The mixture A₁₀B₂ in a one-dimensional trap, with Gaussian forces

Ten bosons A of mass 1 and two bosons B of mass 2 move in ℝ, each with p²/2m + ½mx² (ħ = ω = 1). A pair at distance r has V = 0 for AA, V = −2 exp(−r²/2.25) for AB and V = 0.5 exp(−r²/2.25) for BB. E is the ground-state energy.

Bounds, including those on the pairs' levels, are rounded outwards (lower ones down, upper ones up). The gap and percentages come from the printed numbers.

The total mass is 10 + 4 = 14. Post's identity makes H − 1/2 a sum of pair terms ½wp² + ½kr² + V, with k = mm′/14 and w = (m + m′)²/(14mm′). Bazley's projection certifies their levels.
pair | number | k | w | √(wk) | first order | level ≥
AA | 45 | 1/14 | 2/7 | 0.14286 | 0.0714 + 0 | 0.0714
AB | 20 | 1/7 | 9/28 | 0.21429 | 0.1071 − 1.5492 | −1.6318
BB | 1 | 2/7 | 2/7 | 0.2857 | 0.1429 + 0.4160 | 0.5381
So E ≥ 0.5 + 45 × 0.0714 − 20 × 1.6318 + 0.5381 = −28.3849.

The internal kinetic energy of A₁₀ and B₂ can be reshared, since any normalized mix of pᵢ − P/N, pⱼ − P′/N′ and two species' relative momentum is conjugate to r, with P and P′ their total momenta. A share s from N bosons of total mass M gives like pairs w = 4s/M, and n unlike pairs √w = Σ√(s(N − 1)²/Mn) + √((M + M′)²/14MM′n). A gives 0.215 (was 5/7) to AA and 0.785 (was 2/7) to AB; B gives 0.99 (was 5/7) to AB and 0.01 (was 2/7) to BB (0.35 s to optimize).
pair | w, rounded down | √(wk) | first order | level ≥
AA | 0.215 × 2/5 ≥ 0.086000 | 0.07838 | 0.0392 + 0 | 0.0391
AB | [√(0.785 × 81/200) + √(0.99 × 1/80) + √(7/400)]² ≥ 0.65186 | 0.3052 | 0.1526 − 1.4325 | −1.4901
BB | 0.01 × 1 ≥ 0.010000 | 0.05345 | 0.0267 + 0.4804 | 0.4836
Now E ≥ 0.5 + 45 × 0.0391 − 20 × 1.4901 + 0.4836 = −27.0589.

From above take exp(−½Σar²), with a = 0.096 for AA, 0.44 for AB and 0.39 for BB. A pair has ⟨r²⟩ = (1/2)R and ⟨exp(−r²/2.25)⟩ = (1 + R/2.25)^(−1/2), where R is its resistance in a network of conductances a. Modes within A have stiffness 10 × 0.096 + 2 × 0.44 = 1.84 and within B have stiffness 10 × 0.44 + 2 × 0.39 = 5.18. Energies are rounded up.
pair | R | (1/4)a(1/m + 1/m′) | (1/4)kR | ⟨V⟩ | all such pairs
AA | 2/1.84 ≈ 1.08696 | 0.04800 | 0.01941 | 0 | 3.03345
AB | (9/10)/1.84 + (1/2)/5.18 + 1/8.800 ≈ 0.6993 | 0.16500 | 0.02498 | −1.74687 | −31.13780
BB | 2/5.18 ≈ 0.3861 | 0.09750 | 0.02758 | 0.46194 | 0.58702
With the centre of mass, E ≤ −27.0173.

So −27.0589 ≤ E ≤ −27.0173. The gap 0.0416 is 0.12% of the trial state's Σ|⟨V⟩| = 35.4, and resharing closed 97% of Post's. Gaussians of the unrounded widths overshoot the reshared levels by totals of 0.0040 for AA, 0.0251 for AB and 0.0124 for BB, leaving 0.0001 for the trial state's extra kinetic energy and rounding. Attraction wins, as E is below the free 6. Without the trap this state has internal energy −28.917 or less, so some of the atoms bind by themselves.

Changing only AB gives:
V for AB | A's share to AB | Post | reshared | upper
2 exp(−r²/2.25) | 0.597 | 20.153 | 20.556 | 29.222
−exp(−r²/2.25) | 0.65 | −10.439 | −9.873 | −9.839
−4 exp(−r²/2.25) | 0.885 | −65.361 | −62.668 | −62.621